Casimir bounds for Fe₇ as a 7-site fragment of the face-centred cubic lattice

All 7 sites are Fe³⁺ (s = 5/2). H = Σ J Sᵢ·Sⱼ over 11 bonds (model values, cm⁻¹):
J = 60 on 1–3, 1–5, 2–4, 2–5, 2–6, 3–5, 4–5, 4–7, 5–6, 5–7, 6–7
Bound E₀, the lowest of its 279,936 energies, by splitting H into solvable pieces.

Bounds are rounded outwards (lower ones down, upper ones up). Gaps, the slack and its shares come from the printed numbers.

If H is a sum of pieces, E₀ is at least the sum of their lowest eigenvalues. S(A) sums the spins on the sites A, so S(A)² = Σ s(s+1) + 2Σ Sᵢ·Sⱼ. Two such spins of sizes a and b, coupled to c (written a ⊗ b → c), have S(A)·S(B) = [c(c+1) − a(a+1) − b(b+1)]/2. Images are under the 16 symmetries generated by (4 6), (2 4)(6 7) and (1 3).

Minimizing each bond, E₀ ≥ −11×60×(5/2)×(5/2 + 1) = −5775. That would need S₅·S(1,2,3,4,6,7) = −6×8.75 = −52.5, below its minimum −40.

A star is a site with some of its neighbours. A linear program shares the couplings among stars:
  30 S₅·S(1,2,3,4,6,7) ≥ −30×(5/2)×(15 + 1) = −1200
  30 S₂·S(4,5,6) ≥ −30×(5/2)×(15/2 + 1) = −637.5; likewise S₄·S(2,5,7), S₆·S(2,5,7) and S₇·S(4,5,6)
  30 S₁·S(3,5) ≥ −30×(5/2)×(5 + 1) = −450; likewise S₃·S(1,5)
Pairs in several pieces get their full J: 2×30 = 60 on 1–3, 1–5, 2–4, 2–5 (and pairs equivalent by symmetry). So E₀ ≥ −1200 − 4×637.5 − 2×450 = −4650. No weights do better: ⟨Sᵢ·Sⱼ⟩ = −8.75 on 1–3; −6.25 on 1–5, 3–5; −7.1875 on 2–4, 2–6, 4–7, 6–7; −6.875 on 2–5, 4–5, 5–6, 5–7 obeys all such inequalities at this energy. But it makes S(1,3,5)² = 26.25 + 2×(−8.75 − 2×6.25) = −16.25, below its minimum 0.75.

Adding triangles:
  30 S(1,3,5)² ≥ 30×(1/2)×(3/2) = 22.5
  15 S₂·S(4,6) ≥ −15×(5/2)×(5 + 1) = −225; likewise S₄·S(2,7), S₆·S(2,7) and S₇·S(4,6)
  15 S(2,4,5)² ≥ 15×(1/2)×(3/2) = 11.25; likewise S(2,5,6)², S(4,5,7)² and S(5,6,7)²
Pairs in several pieces get their full J: 30 + 2×15 = 60 on 2–4; 2×30 = 60 on 2–5 (and pairs equivalent by symmetry). Subtract the squares' s(s+1) terms, 270×8.75 = 2362.5. So E₀ ≥ 22.5 − 4×225 + 4×11.25 − 2362.5 = −3195. Bicliques such as S(2,7)·S(4,5,6) gain nothing.

S(A)², S(B)² and S(A)·S(B) commute, so mixed pieces are solvable too, bonded or not:
  60 S₅·S(1,2,3,4,6,7) + 16.3 S(1,2,3,4,6,7)² is least at 5/2 ⊗ 4 → 3/2: 60×(−12.5) + 16.3×20 = −424
  −32.6 S(1,3)·S(2,4,6,7) + 13.7 S(1,3)² + 13.7 S(2,4,6,7)² is least at 0 ⊗ 0 → 0: −32.6×0 + 13.7×0 + 13.7×0 = 0
  −60 S₂·S₇ ≥ −60×(5/2)×(5/2) = −375; likewise S₄·S₆
Pairs in several pieces get their full J: 32.6 − 32.6 = 0 on 1–2; 32.6 + 27.4 = 60 on 1–3, 2–4; 32.6 + 27.4 − 60 = 0 on 2–7 (and pairs equivalent by symmetry). Subtract the squares' s(s+1) terms, 180×8.75 = 1575. So E₀ ≥ −424 − 2×375 − 1575 = −2749.

Any state's mean energy bounds E₀ from above. A collinear state with 3, 4, 6 down frustrates 1–5, 2–5, 5–7 and gives −8×375 + 3×375 = −1875. In a coupled state Sᵢ acts as gᵢS(A) (projection theorem), with g = 1 at first. Joining A to B adds the energy K times the product S(A)·S(B), where K = Σ J gᵢgⱼ over the bonds between them:
  Align S(2,7) to 5: g = 1/2.
  Align S(4,6) to 5: g = 1/2.
  S₁ with S₃, 5/2 ⊗ 5/2 → 2: product (6 − 8.75 − 8.75)/2 = −5.75, K = 60, energy −345; g scales by 1/2 and 1/2.
  S(2,7) with S(4,6), 5 ⊗ 5 → 2: product (6 − 30 − 30)/2 = −27, K = 4×60×(1/2)×(1/2) = 60, energy −1620; g scales by 1/2 and 1/2.
  S(1,3) with S(2,4,6,7), 2 ⊗ 2 → 4: product (20 − 6 − 6)/2 = 4, K = 0, energy 0; g scales by 1/2 and 1/2.
  S(1,2,3,4,6,7) with S₅, 4 ⊗ 5/2 → 3/2: product (3.75 − 20 − 8.75)/2 = −12.5, K = 2×60×(1/4) + 4×60×(1/8) = 60, energy −750.
So E₀ ≤ −345 − 1620 − 750 = −2715, with S = 3/2.

method | certified E₀ | relative gap to −2715.0
11 bonds | ≥ −5775.0 | 113%
+ 75 stars | ≥ −4650.0 | 71%
+ 5 triangles | ≥ −3195.0 | 18%
+ 7 bicliques | ≥ −3195.0 | 18%
4 pieces as above | ≥ −2749.0 | 1.3%
best mixed pieces found (<0.1 s) | ≥ −2747.8 | 1.2%
SDP, ⟨O†O⟩ ≥ 0 for O linear in the spins (6 moments, <0.1 s) | ≥ −3150.1 | 16%
SDP, O quadratic (45 moments, <0.1 s) | ≥ −2721.5 | 0.24%
collinear | ≤ −1875.0 | 31%
coupled | ≤ −2715.0 | 0
matrix-product state (10 multiplets kept, S = 3/2, 2 s) | ≤ −2714.99 | <0.001%

Uncertified ⟨Sᵢ·Sⱼ⟩, averaged over images, in the matrix-product state (coupled state in brackets): −5.75 (−5.75) on 1–3, −3.13 (−3.13) on 1–5, −6.75 (−6.75) on 2–4, −1.56 (−1.56) on 2–5. The last split's slack, −2715 + 2749 = 34, divides among its pieces by how far their means in that state (from unrounded correlations) exceed their minima:
piece | mean | minimum | share with images
−32.6 S(1,3)·S(2,4,6,7) + 13.7 S(1,3)² + 13.7 S(2,4,6,7)² | 34 | 0 | 100%
60 S₅·S(1,2,3,4,6,7) + 16.3 S(1,2,3,4,6,7)² | −424 | −424 | 0%
−60 S₂·S₇ | −375 | −375 | 0%